Moment hierarchy for the spin-1/2 XY model on a modulated square lattice, J = (0.6, 1, 0.8, 0.3)

Spins 1/2 with Pauli matrices X, Y, Z sit on an infinite square lattice with a periodic pattern of couplings. Its 2D cell has six sites (A1, A2, B1, B2, C1, C2), and A2(1,0) is A2 shifted by (1,0) cells. Each cell's twelve bonds form four symmetry classes:
class 1, J₁ = 0.6: A1–A2, A1–A2(1,0) (making chains)
class 2, J₂ = 1: A1–B1, A1–B1(−1,0), A2–B2(0,−1), A2–B2(−1,−1) (making chains)
class 3, J₃ = 0.8: B1–C1, B1–C1(1,0), B2–C2, B2–C2(−1,0) (making chains)
class 4, J₄ = 0.3: C1–C2, C1–C2(−1,0) (making chains)
H = Σ J (XᵢXⱼ + YᵢYⱼ) counts each bond once. Bound the ground-state energy per site, e.

Bounds and proved ranges are rounded outwards (lower ends down, upper ends up). Gaps and percentages come from the printed numbers.

Let t₁, t₂, t₃, t₄ be the means of ⟨XX + YY⟩ over each class. Then e = 0.2 t₁ + (2/3)t₂ + (8/15)t₃ + 0.1 t₄. Averaged over spin rotations about z, a bond has ⟨XX⟩ = ⟨YY⟩ = t/2. Squares give a first bound. Products are symmetrized, so that anticommuting strings cancel, and a string outside H is bounded by ±1.
Call A1 site 0 and A2, A2(1,0), B1, B1(−1,0) sites 1 to 4, with T₁ = X₀X₁+X₀X₂+Y₀Y₁+Y₀Y₂ and T₂ = X₀X₃+X₀X₄+Y₀Y₃+Y₀Y₄. For V = 6.2 + T₁ + T₂,
  0 ≤ V² = 38.44 + 12.4 T₁ + 12.4 T₂ + T₁² + 2T₁T₂ + T₂².
On average T₁ = 2t₁, T₂ = 2t₂, T₁² ≤ 12, T₁T₂ ≤ 8 and T₂² ≤ 12, so 24.8 t₁ + 24.8 t₂ ≥ −78.44.
Call B1 site 0 and A1, A1(1,0), C1, C1(1,0) sites 1 to 4, with T₁ = X₀X₁+X₀X₂+Y₀Y₁+Y₀Y₂ and T₂ = X₀X₃+X₀X₄+Y₀Y₃+Y₀Y₄. For V = 6.2 + T₁ + T₂,
  0 ≤ V² = 38.44 + 12.4 T₁ + 12.4 T₂ + T₁² + 2T₁T₂ + T₂².
On average T₁ = 2t₂, T₂ = 2t₃, T₁² ≤ 12, T₁T₂ ≤ 8 and T₂² ≤ 12, so 24.8 t₂ + 24.8 t₃ ≥ −78.44.
Call C1 site 0 and B1, B1(−1,0), C2, C2(−1,0) sites 1 to 4, with T₁ = X₀X₁+X₀X₂+Y₀Y₁+Y₀Y₂ and T₂ = X₀X₃+X₀X₄+Y₀Y₃+Y₀Y₄. For V = 6.2 + T₁ + T₂,
  0 ≤ V² = 38.44 + 12.4 T₁ + 12.4 T₂ + T₁² + 2T₁T₂ + T₂².
On average T₁ = 2t₃, T₂ = 2t₄, T₁² ≤ 12, T₁T₂ ≤ 8 and T₂² ≤ 12, so 24.8 t₃ + 24.8 t₄ ≥ −78.44.
Multiplying by 0.008065, 0.01882 and 0.002688 and adding gives e ≥ −2.31971 + R, with the remainder R = −0.00002 t₁ − 0.00009 t₂ − 0.00007 t₃ + 0.03334 t₄ (rounded away from zero). Since t₁ ≤ 2, t₂ ≤ 2, t₃ ≤ 2 and t₄ ≥ −2, R ≥ −0.06704. So e ≥ −2.3868.

Any state bounds e from above. These repeat a unit along the given cell vectors, perhaps with commuting or disjoint gates on top, so that interval arithmetic can evaluate them on the infinite lattice.
optimized unit | repeated by | e ≤
six unentangled spins | (1,0) (0,1) | −1.5 + 10⁻⁶
six spins with 12 commuting gates exp(−iθSᶻSᶻ), one a bond, in local axes | (1,0) (0,1) | −1.6281
two 12-site clusters | (2,1) (2,−1) | −1.6131
two 12-site clusters joined by six 4-site gates | (2,1) (2,−1) | −1.6396

The matrix ⟨P†Q⟩ over any list of operators is positive semidefinite in every state. A ground state averaged over symmetries keeps its energy, so entries can be equated under translations and 4 point operations, and many vanish or coincide by spin symmetries and time reversal. Optimizing over the remaining entries, or moments, is a semidefinite program, whose dual certificate is verified in interval arithmetic. Lists are centred on A1, B1 and C1, with 1 included, and reach is the sum of an operator's sites' distances from the centre, in bonds. For example, with A1, A2, B1, A2(1,0) as sites 0 to 3, the matrix's real part includes
P \ Q | X₀ | X₁ | X₂ | iZ₀Y₂ | iZ₀Y₃
X₀ | 1 | (1/2)t₁ | (1/2)t₂ | (1/2)t₂ | (1/2)t₁
X₁ | (1/2)t₁ | 1 | ⟨X₁X₂⟩ | 0 | 0
X₂ | (1/2)t₂ | ⟨X₁X₂⟩ | 1 | −⟨Z₀Z₂⟩ | 0
iZ₀Y₂ | (1/2)t₂ | 0 | −⟨Z₀Z₂⟩ | 1 | ⟨Y₂Y₃⟩
iZ₀Y₃ | (1/2)t₁ | 0 | 0 | ⟨Y₂Y₃⟩ | 1

rung | operators added (how many at each centre) | moments | e ≥ | relative gap to −1.6396 | uncertified t₁, t₂, t₃, t₄ | seconds
1 | X, Y, Z to reach 1 (15+15+15); H's own bond strings to reach 1 (8+8+8) | 26 | −2.1214 | 29% | −1.41, −1.41, −1.41, −1.41 | <0.1
2 | X, Y, Z to reach 2 (39+39+39); H's own bond strings to reach 3 (32+32+32) | 214 | −2.1214 | 29% | −1.41, −1.41, −1.41, −1.41 | <0.1
3 | other Pauli strings on bonds to reach 1 (28+28+28) | 262 | −1.7804 | 8.6% | −1.15, −1.20, −1.19, −1.15 | <0.1
4 | products of spins two steps apart to reach 2 (126+126+126) | 1156 | −1.7297 | 5.5% | −1.10, −1.17, −1.16, −1.10 | 0.7
5 | three-spin products to reach 2 (162+162+162) | 1156 | −1.7211 | 5.0% | −1.09, −1.16, −1.16, −1.09 | 1
6 | X, Y, Z to reach 3 (75+75+75); other Pauli strings on bonds to reach 3 (112+112+112); three-spin products to reach 3 (486+486+486) | 3955 | −1.6972 | 3.5% | −1.06, −1.15, −1.15, −1.05 | 23
Three-spin products live on connected triples.

Starting from rung 5's −1.7211, each group of operators is either dropped or extended by one shell, and the extensions' gains were used to choose rung 6:
operators | e ≥ if dropped | next reach (how many) | moments | e ≥ if extended
X, Y, Z | −1.7211 | 3 (75+75+75) | 2168 | −1.7057
H's own bond strings | −1.7215 | 5 (72+72+72) | 1970 | −1.7191
other Pauli strings on bonds | −1.7229 | 3 (112+112+112) | 2340 | −1.7157
products of spins two steps apart | −1.7630 | not run | – | –
three-spin products | −1.7297 | 3 (486+486+486) | 2340 | −1.7117
Dropping products of spins two steps apart costs most, 0.0419 or 51% of that rung's gap. Of the extensions that were run, that of X, Y, Z gains most, 0.0154 or 19% of that rung's gap. Adding other Pauli strings on bonds gained 0.341 at first, but only 0.0018 of that is lost by dropping them now.

Rung 6 raises the −2.3868 worked out above to −1.6972, with a separate certificate that isn't printed. So −1.6972 ≤ e ≤ −1.6396, which is 0.1396 to 0.1972 below the unentangled state's −1.5. Quantum Monte Carlo on 1056 sites at temperature 1/10 gives an uncertified −1.6587 ± 0.0007, 67% of the way from the lower bound to the upper. Minimizing and maximizing a mean under rung 5 and e ≤ −1.6396 bounds it too.
symmetry-averaged mean | rung 6, uncertified | best trial state | proved range
t₁ | −1.064 | −0.945 | −1.279 to −0.606
t₂ | −1.150 | −1.134 | −1.293 to −0.921
t₃ | −1.148 | −1.125 | not run
t₄ | −1.052 | −0.942 | −1.290 to −0.224
XX on A1–C1 (2 steps) | 0.507 | not run | 0.314 to 0.668
XX on A1–A1(1,0) (2 steps) | 0.486 | not run | 0.261 to 0.633
XX on A1–C2 (3 steps) | −0.471 | not run | −0.646 to 0.108
XX on A1–A2(−1,0) (3 steps) | −0.464 | not run | not run
XX on A1–B2 (4 steps) | 0.459 | not run | not run

At other values of J₁, rung 5 and a state with commuting gates, its repeating unit and angles chosen afresh for each row, give these bounds, beside the rung's uncertified means:
J₁ | e ≥ | e ≤ | relative gap | t₁ | t₂ | t₃ | t₄ | XX on A1–C1
0 | −1.5185 | −1.4384 | 5.6% | 0.00 | −1.22 | −1.13 | −1.06 | 0.53
0.2 | −1.5812 | −1.4980 | 5.6% | −0.99 | −1.20 | −1.14 | −1.07 | 0.53
0.4 | −1.6494 | −1.5614 | 5.6% | −1.05 | −1.18 | −1.15 | −1.09 | 0.52
0.8 | −1.7951 | −1.6970 | 5.8% | −1.12 | −1.15 | −1.16 | −1.09 | 0.50
1 | −1.8708 | −1.7678 | 5.8% | −1.15 | −1.13 | −1.17 | −1.09 | 0.50
1.4 | −2.0256 | −1.9133 | 5.9% | −1.17 | −1.11 | −1.18 | −1.09 | 0.49